BC¹⁰⁺ at a bond length of 0.6, lowest π state: bounding the mean distance from the nucleus of charge 6 from both sides by a moment bootstrap

An electron moves around two fixed nuclei on the z axis: A, of charge 6, at z = −0.3, and B, of charge 5, at z = 0.3. Its distances are a from A and b from B. E is the lowest level with angular momentum 1 about the z axis. In atomic units, without the constant Coulomb energy between A and B,
  H = −∇²/2 + V, with V = −6/a − 5/b.
Take it as known from a trial state that E ≤ −11.37982. The trial state's other means are not bounds, however. The task is to bound the mean distance from the nucleus of charge 6 in the exact state, without a basis set.

The configurations are |a − b| ≤ 0.6 ≤ a + b. Let c = (a² + b² − 0.36)/(2ab), the cosine of the angle between the directions to A and B. The lowest state is unique and has no nodes beyond those that its symmetry forces, so it is χ times a function of a and b, where χ = x + iy. As ∇²χ = 0, ∇²(χf) = χΔf, where Δf = ∇²f + 2∇χ·∇f/χ. Then
  |∇a|² = 1, |∇b|² = 1, ∇a·∇b = c, Δa = 4/a, Δb = 4/b.
The quantity to bound is the mean of O = a. In the trial state, which comes from a large variational calculation, this mean is about 0.666 (computed).

Let ψ be the lowest state, ⟨X⟩ the mean of X with weight |ψ|², and g = ∇ ln(ψ/χ). For any function f, ⟨f(H − E)⟩ = 0, which after integrating by parts reads
  ⟨f|g|²/2 + f(V − E) − Δf/4⟩ = 0.
For any vector field Y, integrating by parts gives
  ⟨Y·g + div Y/2⟩ = 0,
where div includes the weight |χ|², so that div(h∇v) = ∇h·∇v + hΔv. Here Y and ∇f must stay bounded near the charges, have no jumps, and grow at most like a power, so that no boundary term is left. The bootstrap keeps a few of these identities, forgets that they come from a wave function, and allows any probability distribution of the configuration and of g that satisfies them. The bound is the most extreme mean of any allowed distribution. An identity that this distribution already satisfies can't improve it alone. One that it violates may not either, if other distributions tie with it. To prove a bound, add the identities with multipliers, so that f and Y become sums. Completing the square in g gives
  ⟨f(V − E) − Δf/4 + div Y/2 − |Y|²/(2f)⟩ ≤ 0, provided that f ≥ 0.
As f ≥ 0, this stays true with E raised to −11.37982. Call the function in these brackets U. Then if O + U ≥ C everywhere, ⟨O⟩ ≥ C, and if O − U ≤ C everywhere, ⟨O⟩ ≤ C. “Proved” means that this was verified rigorously for all configurations by Bernstein subdivision. Proved bounds are rounded outwards. Limits are for ε → 0⁺, and a vanishing probability can still add to a mean that is large there. The distributions are rounded, so they meet even the kept identities only to within about 3% of their terms.

Each round scans a list of 28 simple identities (27 for the upper bound) for single additions, taking each f with its matching Y. It also looks for groups, by adding all the identities up to some degree and, if they gain, dropping the least useful in turn. It sets aside additions that gain too little, are numerically doubtful, or would bring more than 6 new identities or 14 in all. Of the rest it keeps the one with the largest estimate of ln(old gap/new gap)/(n + 1), even if another has a better bound. Here n is the number of identities added, and the gap is to the trial state's mean of O. Any other additions shown are picked afterwards, and only if their bounds are worse and don't nearly tie. The tests on the distributions also come afterwards, and play no part in the choice.

First the lower bound. Start with (1), (2) and (3):
  (1) f = 1: ⟨|g|²⟩/2 − 6⟨1/a⟩ − 5⟨1/b⟩ − E = 0.
  (2) Y = ∇a: ⟨∇a·g⟩ + 2⟨1/a⟩ = 0.
  (3) Y = ∇b: ⟨∇b·g⟩ + 2⟨1/b⟩ = 0.
With f = 0.012 and Y = 0.07∇a + 0.03∇b, ⟨O⟩ ≥ 0.24 is proved.
The allowed distribution with the smallest ⟨O⟩ is about this one (computed), which no wave function has:
  probability 1 at a = 0.243, b = 0.843 (on the axis, on the side of A), with g = −5.83∇a − 2.5∇b
  probability 2.9ε at a = 0.6 + ε, b = ε (at B), with g = −5.83∇a − 2.5∇b

Round 1. Some of the candidate identities, tested on this distribution with E = −11.37982:
  (4) f = b: ⟨b|g|²⟩/2 − ⟨1/b⟩ − 5 − 6⟨b/a⟩ − E⟨b⟩ = 0.
    Here the left side is 29.2 − 4.1 − 5.0 − 20.8 + 9.6 ≈ 8.9.
  (5) Y = b∇a: ⟨b∇a·g⟩ + 2⟨b/a⟩ + ⟨c⟩/2 = 0.
    Here the left side is −7.02 + 6.94 + 0.50 ≈ 0.42.
  (6) f = b³: ⟨b³|g|²⟩/2 − 9⟨b⟩/2 − 6⟨b³/a⟩ − 5⟨b²⟩ − E⟨b³⟩ = 0.
    Here the left side is 20.8 − 3.8 − 14.8 − 3.6 + 6.8 ≈ 5.4.
  (7) Y = b³∇a: ⟨b³∇a·g⟩ + 2⟨b³/a⟩ + 3⟨b²c⟩/2 = 0.
    Here the left side is −4.99 + 4.93 + 1.07 ≈ 1.01.
  (8) Y = b³∇b: ⟨b³∇b·g⟩ + 7⟨b²⟩/2 = 0.
    Here the left side is −4.99 + 2.49 ≈ −2.50.
  (9) f = a: ⟨a|g|²⟩/2 − ⟨1/a⟩ − 6 − 5⟨a/b⟩ − E⟨a⟩ = 0.
    Here the left side is 8.4 − 4.1 − 6.0 − 10.1 + 2.8 ≈ −9.0.
  (10) Y = a∇a: ⟨a∇a·g⟩ + 5/2 = 0.
    Here the left side is −2.02 + 2.50 ≈ 0.48.
  (11) Y = a∇b: ⟨a∇b·g⟩ + 2⟨a/b⟩ + ⟨c⟩/2 = 0.
    Here the left side is −2.02 + 4.06 + 0.50 ≈ 2.54.
  (12) f = b²: ⟨b²|g|²⟩/2 − 5/2 − 6⟨b²/a⟩ − 5⟨b⟩ − E⟨b²⟩ = 0.
    Here the left side is 24.7 − 2.5 − 17.5 − 4.2 + 8.1 ≈ 8.6.
  (13) Y = b²∇a: ⟨b²∇a·g⟩ + 2⟨b²/a⟩ + ⟨bc⟩ = 0.
    Here the left side is −5.92 + 5.85 + 0.84 ≈ 0.77.
  (14) Y = b²∇b: ⟨b²∇b·g⟩ + 3⟨b⟩ = 0.
    Here the left side is −5.92 + 2.53 ≈ −3.39.
Adding identities to those kept so far would give (computed):
  (4) and (5): ⟨O⟩ ≥ 0.53
  (6), (7) and (8): ⟨O⟩ ≥ 0.41
  (9), (10) and (11): ⟨O⟩ ≥ 0.40
  (12), (13) and (14): ⟨O⟩ ≥ 0.45
Keep (4) and (5). Leaving one of them out would give, for example (computed):
  (4) alone: ⟨O⟩ ≥ 0.29
With f = 0.098 + 0.23b and Y = (0.02 + 1.2b)∇a + 0.5∇b, ⟨O⟩ ≥ 0.522 is proved.
The allowed distribution with the smallest ⟨O⟩ is about this one (computed), which no wave function has:
  probability 0.568 at a = 0.586, b = 0.392 (on the side of B), with g = −2.61∇a − 2.66∇b
  probability 0.39 at a = 0.46, b = 1.06 (on the axis, on the side of A), with g = −3.78∇a − 1.46∇b
  probability 0.042 at a = 0.3, b = 0.3 (between A and B, in the midplane), with g = −2.28∇a − 2.99∇b

Round 2. Some of the candidate identities, tested on this distribution with E = −11.37982:
  (11) as above.
    Here the left side is −2.09 + 2.12 + 0.26 ≈ 0.29.
  (15) Y = b∇b: ⟨b∇b·g⟩ + 5/2 = 0.
    Here the left side is −2.94 + 2.50 ≈ −0.44.
Adding identities to those kept so far would give (computed):
  (11): ⟨O⟩ ≥ 0.554
  (15): ⟨O⟩ ≥ 0.566
Keep (15). With f = 0.1685 + 0.132b and Y = (0.16 + b)∇a + (0.6 − 0.2b)∇b, ⟨O⟩ ≥ 0.562 is proved.
The allowed distribution with the smallest ⟨O⟩ is about this one (computed), which no wave function has:
  probability 0.72 at a = 0.413, b = 0.598 (on the side of A), with g = −3.06∇a − 1.94∇b
  probability 0.17 at a = 0.94, b = 0.34 (on the axis, on the side of B), with g = −2.34∇a − 2.49∇b
  probability 0.11 at a = 1, b = 1.6 (on the axis, on the side of A), with g = −4.64∇a − 0.74∇b

Round 3. Some of the candidate identities, tested on this distribution with E = −11.37982:
  (10) as above.
    Here the left side is −2.47 + 2.50 ≈ 0.03.
  (12) as above.
    Here the left side is 6.51 − 2.50 − 5.56 − 3.32 + 6.36 ≈ 1.49.
  (13) as above.
    Here the left side is −2.57 + 1.85 + 0.38 ≈ −0.34.
  (14) as above.
    Here the left side is −2.38 + 1.99 ≈ −0.39.
  (9) as above.
    Here the left side is 6.01 − 2.03 − 6.00 − 5.18 + 6.45 ≈ −0.75.
  (16) Y = ab∇a: ⟨ab∇a·g⟩ + 5⟨b⟩/2 + ⟨ac⟩/2 = 0.
    Here the left side is −1.87 + 1.66 + 0.19 ≈ −0.02.
  (17) f = a²: ⟨a²|g|²⟩/2 − 5/2 − 5⟨a²/b⟩ − 6⟨a⟩ − E⟨a²⟩ = 0.
    Here the left side is 4.40 − 2.50 − 3.58 − 3.40 + 4.36 ≈ −0.72.
  (18) Y = a²∇a: ⟨a²∇a·g⟩ + 3⟨a⟩ = 0.
    Here the left side is −1.77 + 1.70 ≈ −0.07.
Adding identities to those kept so far would give (computed):
  (10): no gain (meaning under about 1% of what is left to gain)
  (12), (13) and (14): ⟨O⟩ ≥ 0.574
  (9), (10), (16), (17) and (18): ⟨O⟩ ≥ 0.644
Keep (9), (10), (16), (17) and (18). Leaving one of them out would give, for example (computed):
  (9), (10), (16) and (17) alone: ⟨O⟩ ≥ 0.635
  (9), (10), (17) and (18) alone: ⟨O⟩ ≥ 0.637
With f = 0.4665 − 0.298a + 0.046b + 0.044a² and Y = (0.935 − 0.8a + 0.68b + 0.12a² − 0.17ab)∇a + (0.81 − 0.32b)∇b, ⟨O⟩ ≥ 0.643 is proved.
One more round was tried, but did not end in a better proved bound.

Now the upper bound. Start with (1), (2) and (3).
No bound is found with these alone, so the search first adds (9) and (11).
With f = 0.126a and Y = 0.08∇a + (0.33a − 0.009)∇b, ⟨O⟩ ≤ 0.754 is proved.
The allowed distribution with the largest ⟨O⟩ is about this one (computed), which no wave function has:
  probability 0.99 at a = 0.66, b = 1.26 (on the axis, on the side of A), with g = −0.962∇a − 2.51∇b
  probability 0.01 at a = 0.033, b = 0.567 (between A and B, on the side of A), with g = −19.2∇a − 0.45∇b
  probability 0.82ε at a = 0.6 + ε, b = ε (at B), with g = −1.06∇a − 2.5∇b
  probability 0.097ε at a = 1/ε, b = 1/ε + 0.6 (far away, on the axis, on the side of A), with g = −2.62∇b

Round 1. Some of the candidate identities, tested on this distribution with E = −11.37982:
  (15) as above.
    Here the left side is −4.48 + 2.50 ≈ −1.98.
  (10) as above.
    Here the left side is −2.53 + 2.50 ≈ −0.03.
Adding identities to those kept so far would give (computed):
  (15): ⟨O⟩ ≤ 0.711
  (10): no gain
Keep (15). With f = 0.035 + 0.163a and Y = 0.256∇a + (−0.01 + 0.57a − 0.06b)∇b, ⟨O⟩ ≤ 0.712 is proved.
The allowed distribution with the largest ⟨O⟩ is about this one (computed), which no wave function has:
  probability 0.636 at a = 0.576, b = 0.878 (on the side of A), with g = −1.99∇a − 2.06∇b
  probability 0.27 at a = 1.19, b = 0.59 (on the axis, on the side of B), with g = −1.12∇a − 2.76∇b
  probability 0.094 at a = 0.23, b = 0.37 (between A and B, on the side of A), with g = −3.53∇a − 1.36∇b
  probability 0.1ε at a = 0.6 + ε, b = ε (at B), with g = −1.93∇a − 2.5∇b

Round 2. Some of the candidate identities, tested on this distribution with E = −11.37982:
  (17) as above.
    Here the left side is 4.39 − 2.50 − 4.69 − 4.26 + 6.81 ≈ −0.25.
  (19) Y = a²∇b: ⟨a²∇b·g⟩ + 2⟨a²/b⟩ + ⟨ac⟩ = 0.
    Here the left side is −2.22 + 1.88 + 0.57 ≈ 0.23.
  (18) as above.
    Here the left side is −2.23 + 2.13 ≈ −0.10.
  (4) as above.
    Here the left side is 5.25 − 1.54 − 5.00 − 7.53 + 8.56 ≈ −0.26.
  (5) as above.
    Here the left side is −2.65 + 2.51 + 0.32 ≈ 0.18.
  (10) as above.
    Here the left side is −2.58 + 2.50 ≈ −0.08.
Adding identities to those kept so far would give (computed):
  (17), (18) and (19): ⟨O⟩ ≤ 0.686
  (4) and (5): ⟨O⟩ ≤ 0.701
  (10): ⟨O⟩ ≤ 0.710
  (5): ⟨O⟩ ≤ 0.702
Keep (17), (18) and (19). Leaving one of them out would give, for example (computed):
  (17) and (19) alone: ⟨O⟩ ≤ 0.698
  (17) and (18) alone: no gain
With f = 0.069 + 0.039a + 0.125a² and Y = (0.227 + 0.16a²)∇a + (0.08 + 0.2a − 0.07b + 0.4a²)∇b, ⟨O⟩ ≤ 0.688 is proved.
The allowed distribution with the largest ⟨O⟩ is about this one (computed), which no wave function has:
  probability 0.49 at a = 0.47, b = 0.57 (on the side of A), with g = −2.28∇a − 1.94∇b
  probability 0.4 at a = 0.77, b = 0.91 (on the side of A), with g = −1.86∇a − 2.35∇b
  probability 0.11 at a = 1.32, b = 0.72 (on the axis, on the side of B), with g = −1.5∇a − 2.93∇b
  probability 0.22ε at a = 0.6 + ε, b = ε (at B), with g = −2.07∇a − 2.5∇b
  probability 0.072ε at a = ε, b = 0.6 + ε (at A), with g = −3.29∇a − 0.55∇b

Round 3. Some of the candidate identities, tested on this distribution with E = −11.37982:
  (20) f = ab: ⟨ab|g|²⟩/2 − ⟨a/b⟩ − ⟨b/a⟩ − 5⟨a⟩ − 6⟨b⟩ − ⟨c⟩/2 − E⟨ab⟩ = 0.
    Here the left side is 4.00 − 1.08 − 1.17 − 3.42 − 4.34 − 0.29 + 5.87 ≈ −0.43.
  (16) as above.
    Here the left side is −1.87 + 1.81 + 0.23 ≈ 0.17.
  (21) Y = ab∇b: ⟨ab∇b·g⟩ + 5⟨a⟩/2 + ⟨bc⟩/2 = 0.
    Here the left side is −1.87 + 1.71 + 0.23 ≈ 0.07.
  (5) as above.
    Here the left side is −2.50 + 2.34 + 0.29 ≈ 0.13.
  (10) as above.
    Here the left side is −2.44 + 2.50 ≈ 0.06.
  (4) as above.
    Here the left side is 5.30 − 1.67 − 5.00 − 7.02 + 8.22 ≈ −0.17.
Adding identities to those kept so far would give (computed):
  (16), (20) and (21): ⟨O⟩ ≤ 0.6742
  (5): ⟨O⟩ ≤ 0.6813
  (10): ⟨O⟩ ≤ 0.6829
  (4) and (5): ⟨O⟩ ≤ 0.6792
Keep (16), (20) and (21). Leaving one of them out would give, for example (computed):
  (16) and (20) alone: ⟨O⟩ ≤ 0.6788
  (20) and (21) alone: ⟨O⟩ ≤ 0.6826
With f = 0.1473 + 0.1632a + 0.097a² − 0.04ab and Y = (0.525 + 0.06a² + 0.23ab)∇a + (0.146 + 0.736a − 0.028b + 0.3a² − 0.37ab)∇b, ⟨O⟩ ≤ 0.6746 is proved.
The allowed distribution with the largest ⟨O⟩ is about this one (computed), which no wave function has:
  probability 0.518 at a = 0.48, b = 0.6 (on the side of A), with g = −2.56∇a − 1.88∇b
  probability 0.26 at a = 0.97, b = 0.6 (on the side of B), with g = −1.91∇a − 2.44∇b
  probability 0.13 at a = 1.04, b = 1.44 (on the side of A), with g = −2.58∇a − 1.77∇b
  probability 0.046 at a = 0.21, b = 0.81 (on the axis, on the side of A), with g = −3.17∇a − 1.27∇b
  probability 0.03 at a = 0.45, b = 0.15 (between A and B, on the side of B), with g = −2.33∇a − 2.14∇b
  probability 0.009 at a = 1.2, b = 0.6 (on the axis, on the side of B), with g = −1.71∇a − 2.59∇b
  probability 0.007 at a = 0.53, b = 0.45 (on the side of B), with g = −2.37∇a − 2.07∇b

Round 4. Some of the candidate identities, tested on this distribution with E = −11.37982:
  (14) as above.
    Here the left side is −2.19 + 2.11 ≈ −0.08.
  (10) as above.
    Here the left side is −2.48 + 2.50 ≈ 0.02.
Adding identities to those kept so far would give (computed):
  (14): ⟨O⟩ ≤ 0.6731
  (10): ⟨O⟩ ≤ 0.6724
Keep (10). With f = 0.06833 + 0.2101a + 0.073a² − 0.03ab and Y = (0.3029 + 0.27a − 0.04a² + 0.16ab)∇a + (0.065 + 0.58a − 0.006b + 0.37a² − 0.3ab)∇b, ⟨O⟩ ≤ 0.6726 is proved.

Together, 0.643 ≤ ⟨O⟩ ≤ 0.6726.